Closed-form bounds for a 16-site piece of the square lattice in the Hubbard model

The sites, with one orbital each, lie on a square grid:

     1   2
 3   4       5   6
 7   8   9  10  11
12      13
14  15  16

The 18 nearest-neighbour bonds are 1–2, 3–4, 5–6, 7–8–9–10–11, 14–15–16, 1–4, 3–7, 4–8, 5–10, 6–11, 7–12, 9–13, 12–14 and 13–16. The Hamiltonian is H = −t Σ hᵢⱼ + U Σ nᵢ↑nᵢ↓, where hᵢⱼ = Σσ (c†ᵢσ cⱼσ + h.c.) hops along a bond. Here t = 1 and U = 6, so energies are in units of t.

We bracket E₀, the lowest energy of this finite lattice model with 16 electrons, from the bond graph and its spectrum. Working figures are rounded, while bounds come from interval arithmetic.

Bounds are rounded outwards (lower ones down, upper ones up), and working figures to the nearest. Gaps and percentages come from the printed bounds, and a percentage after “at least” is rounded down.

The graph is bipartite, with the eight sites 1, 3, 6, 8, 10, 12, 13 and 15 on one sublattice and eight on the other, so by Lieb's theorem the ground state has spin 0. Its adjacency matrix A has two zero eigenvalues, and the others are ±x, where y = x² solves y⁷ − 18y⁶ + 124y⁵ − 414y⁴ + 696y³ − 545y² + 151y − 8 = 0. So x = 2.49705, 2.12621, 1.76192, 1.45622, 1.24196, 0.63883 and 0.26170. Dropping the repulsion gives E₀ ≥ −2Σx ≥ −19.968.

Langer and Mattis's bound splits H − 24 by spin, into two copies of Tσ + 1.5Σsᵢ(nᵢσ − ½), where Tσ is one spin's hopping and sᵢ = 2nᵢ,−σ − 1 = ±1 is conserved. With s the diagonal matrix of those signs, each is at least −½tr√(A² + 2.25 − 1.5(As + sA)). Changing sign on one sublattice reverses only the last term, so by concavity it can be dropped:
E₀ ≥ 24 − tr√(A² + 2.25) ≈ 24 − 2(2.9129 + 2.6021 + 2.3139 + 2.0906 + 1.9474 + 1.6304 + 1.5227) − 2×1.5 = −9.0400, and the certified bound is E₀ ≥ −9.041.

Counting closed walks avoids the eigenvalues. From tr A² = 36, Jensen's inequality gives E₀ ≥ 24 − 16√(9/4 + 2.25) ≥ −9.942. The graph has 18 bonds, 25 two-bond paths, 36 three-bond paths, five three-armed stars, two 4-cycles and four tailed 4-cycles, so tr A⁴ = 2×18 + 4×25 + 8×2 = 152 and tr A⁶ = 2×18 + 12×25 + 6×36 + 12×5 + 48×2 + 12×4 = 756. The Gauss rule with these moments of y = x² has nodes at the roots of 71y² − 414y + 257, 0.7063 and 5.1247, with weights 10.4099 and 5.5901. It can only overestimate √(y + 2.25), whose fourth derivative is negative, so E₀ ≥ −9.080, which recovers 96% of the 0.901 that Jensen lost.

For upper bounds, let the two spins fill the negative levels of −A with opposite staggered potentials ±Δ. At Δ = 2.7, with ω = √(x² + Δ²), each eigenvalue ±x contributes −x²/ω to the hopping energy and Δ/ω to the total staggered moment.

x | eigenvalues | ω | x²/ω | Δ/ω
2.49705 | 2 | 3.67767 | 1.69544 | 0.73416
2.12621 | 2 | 3.43668 | 1.31545 | 0.78564
1.76192 | 2 | 3.22403 | 0.96288 | 0.83746
1.45622 | 2 | 3.06767 | 0.69127 | 0.88015
1.24196 | 2 | 2.97195 | 0.51901 | 0.90849
0.63883 | 2 | 2.77455 | 0.14709 | 0.97313
0.26170 | 2 | 2.71265 | 0.02525 | 0.99534
0.00000 | 2 | 2.70000 | 0.00000 | 1.00000

The hopping energy is −10.71278, and the moment per site is m = 0.889296. Each site's double occupancy is (1 − mᵢ²)/4, and uneven moments only lower the total, so this spin-density wave's repulsion is at most 24(1 − m²) ≈ 5.01966, and E₀ ≤ −5.693. A self-consistent unrestricted determinant reaches −5.707, with |n↑ − n↓| = 0.94 (2), 0.90 (3, 5, 6, 11), 0.89 (1, 12, 13, 14, 15, 16), 0.86 (8) and 0.85 (4, 7, 9, 10) on the sites in brackets.

A product of singlets puts the two-electron ground state on 1–2, 3–4, 5–10, 6–11, 7–12, 8–9, 13–16 and 14–15 (3 − √13 = −0.6056 each). The other 10 bonds average to zero, so E₀ ≤ −4.844.

With the unrestricted determinant, −9.041 ≤ E₀ ≤ −5.707, a gap of 58% of that state's binding energy from separate sites. A matrix-product state of bond dimension 200 reaches −7.143, so at least 43% of that gap is on the upper side. Redoing the closed-form constructions at other U gives:

U | E₀ ≥ | ≤ spin-density wave | ≤ product of singlets | gap to the best of these
0.5 | −18.345 | −18.009 | −14.124 | 1.9%
1 | −16.945 | −16.092 | −12.492 | 5.3%
2 | −14.633 | −12.634 | −9.888 | 16%
4 | −11.294 | −8.044 | −6.627 | 40%
8 | −7.458 | −4.366 | −3.777 | 71%
16 | −4.242 | −2.232 | −1.969 | 90%